Ground-space overlaps and the gap of a qubit chain with a matrix-product ground state

On an infinite chain with the states |0⟩, |1⟩, Ω has amplitudes ⋯A(s₁)A(s₂)⋯, where
A(0) = [[1,−1], [2,−2]]
A(1) = [[1,−2], [2,2]]
In H = Σhᵢ, each h projects 3 adjacent sites on the kernel of their density matrix in Ω. Bound the bulk gap Δ.

All bounds are rounded outwards (lower ones down, upper ones up). Percentages come from the printed bounds.

The entries of A(s₁)A(s₂)A(s₃) give the 3-site states that occur in Ω:
(1,1): |000⟩ + |001⟩ − 9|010⟩ − 9|011⟩ + 3|100⟩ + 3|101⟩ − 15|110⟩ − 15|111⟩
(1,2): −|000⟩ + 4|001⟩ + 9|010⟩ − 6|011⟩ − 3|100⟩ + 12|101⟩ + 15|110⟩ − 6|111⟩
(2,1): 2|000⟩ + 2|001⟩ − 18|010⟩ − 18|011⟩ − 6|100⟩ − 6|101⟩ + 6|110⟩ + 6|111⟩
(2,2): −2|000⟩ + 8|001⟩ + 18|010⟩ − 12|011⟩ + 6|100⟩ − 24|101⟩ − 6|110⟩ − 12|111⟩
They span 4 of 8 dimensions. Products of length 2 span all 2×2 matrices and 3 sites have exactly 4 zero-energy states. So on any longer stretch those differ only by their end indices, and Ω is the infinite chain's only one.

Lower bounds. Let εₘ be the least nonzero level of m consecutive terms with open ends. Terms more than 2 apart commute, so their products are ≥ 0, and ‖h‖ ≤ 1. Squaring the block and adding its translates, as Knabe did, then gives Δ ≥ (mεₘ − 2²)/(m − 2), which no length below makes positive. A semidefinite program also finds a γ for which H² − γH splits into positive m-term pieces and positive distant products, so Δ ≥ γ.
m | largest matrix | εₘ ≥ | unknowns in the program | γ | seconds
3 | 32 | 0.4001 | 78 | 0.180 | 0.02
4 | 64 | 0.4160 | 406 | 0.335 | 0.08
5 | 128 | 0.3831 | 1830 | 0.375 | 2
6 | 256 | 0.3887 | 7750 | 0.3821 | 87
7 | 512 | 0.3902 | – | not run | 0.2
8 | 1024 | 0.3769 | – | not run | 1

The transfer map E(X) = ΣA(s)XA(s)ᵀ is [[2,−3,−3,5], [4,0,−6,−2], [4,−6,0,−2], [8,0,0,8]] on X₁₁,X₁₂,X₂₁,X₂₂. From (x − 6)(x − 12)(x² + 8x + 36) = 0 its top eigenvalue is λ = 12, with left eigenvector L = [[12,−2], [−2,17]] and right R = diag(1, 2). The next in modulus is 6, so the correlation length is 1.44.

Inner products of n-site ground states are entries of Eⁿ:
E²: [[20,12,12,62], [−32,24,−12,16], [−32,−12,24,16], [80,−24,−24,104]]
E³: [[632,−132,−132,548], [112,168,−48,−56], [112,−48,168,−56], [800,−96,−96,1328]]
E⁴: [[4592,−1104,−1104,8072], [256,−48,−1344,−128], [256,−1344,−48,−128], [11456,−1824,−1824,15008]]
They fix δ = ‖G_XY G_YZ − G_XYZ‖, where G projects on the zero-energy states of adjacent stretches X, Y, Z. Following Fannes, Nachtergaele and Werner, cover the chain by blocks XY of m terms, s = |X| = |Z| sites apart. Each is at least εₘ(1 − G), and those projectors add up to an operator with gap at least 1 − 2δ. Averaging over the s placements gives Δ ≥ (s/m)εₘ(1 − 2δ):
3+2+3 sites: δ ≤ 0.484, Δ ≥ (3/3)·0.4001·0.032 ≥ 0.0128
3+3+3 sites: δ ≤ 0.196, Δ ≥ (3/4)·0.4160·0.608 ≥ 0.189
4+3+4 sites: δ ≤ 0.188, Δ ≥ (4/5)·0.3831·0.624 ≥ 0.191
4+4+4 sites: δ ≤ 0.118, Δ ≥ (4/6)·0.3887·0.764 ≥ 0.197
5+4+5 sites: δ ≤ 0.116, Δ ≥ (5/7)·0.3902·0.768 ≥ 0.214
5+5+5 sites: δ ≤ 0.0488, Δ ≥ (5/8)·0.3769·0.9024 ≥ 0.212
Nachtergaele's martingale method instead sorts an excitation by the leftmost site Z at which it leaves the ground space. If YZ has n sites and m terms, X is infinite and δ√n < 1, then Δ ≥ εₘ(1 − δ√n)²/m:
∞+4+1 sites: δ ≤ 0.121, δ√5 ≤ 0.271, Δ ≥ 0.4001·0.729²/3 ≥ 0.0708
∞+5+1 sites: δ ≤ 0.0566, δ√6 ≤ 0.139, Δ ≥ 0.4160·0.861²/4 ≥ 0.0770
∞+6+1 sites: δ ≤ 0.0325, δ√7 ≤ 0.086, Δ ≥ 0.3831·0.914²/5 ≥ 0.0640
∞+7+1 sites: δ ≤ 0.0155, δ√8 ≤ 0.044, Δ ≥ 0.3887·0.956²/6 ≥ 0.0592
∞+8+1 sites: δ ≤ 0.00595, δ√9 ≤ 0.018, Δ ≥ 0.3902·0.982²/7 ≥ 0.0537
∞+9+1 sites: δ ≤ 0.00448, δ√10 ≤ 0.015, Δ ≥ 0.3769·0.985²/8 ≥ 0.0457

One site has density matrix [[9,−1], [−1,14]]/23. A single mode Σₓe^(ikx)(Oₓ − ⟨O⟩)Ω is orthogonal to Ω, so Δ is at most its energy f/S, where f and S are the Fourier sums over all x of ⟨O₀†HOₓ⟩ and of the connected Cₓ = ⟨O₀†Oₓ⟩. Cₓ and S come from unrounded values. Leaving out each O that repeats a bound:
O | ⟨O⟩ | C₀, C₁, C₂ | f | k | S | Δ ≤
|0⟩⟨0| | 9/23 | 126/529, −255/2116, 295/4232 | 0.232 − 0.135 cos k + 0.0719 cos 2k | π | 99/161 | 0.714
|0⟩⟨1| | −1/23 | 321/529, 0.176, 0.0156 | 1.21 + 0.580 cos k − 0.0712 cos 2k | 0 | 1.12 | 1.54
|1⟩⟨0| | −1/23 | 206/529, 0.176, 0.0156 | 0.371 + 0.392 cos k + 0.0719 cos 2k | 2π/3 | 0.262 | 0.531
Optimizing a plane wave of one tensor that replaces the A's on 1, 2, 3, 4, 5, 6 sites (4, 8, 16, 32, 64, 128 parameters, 0.07 s) gives Δ ≤ 0.408, 0.393, 0.3883, 0.3880, 0.3878, 0.3877 at k = 35π/48.

So 0.3821 ≤ Δ ≤ 0.3877, a width of 1.4% of the upper bound. Overlapping blocks reach 55% of the upper bound, and the martingale method 20%.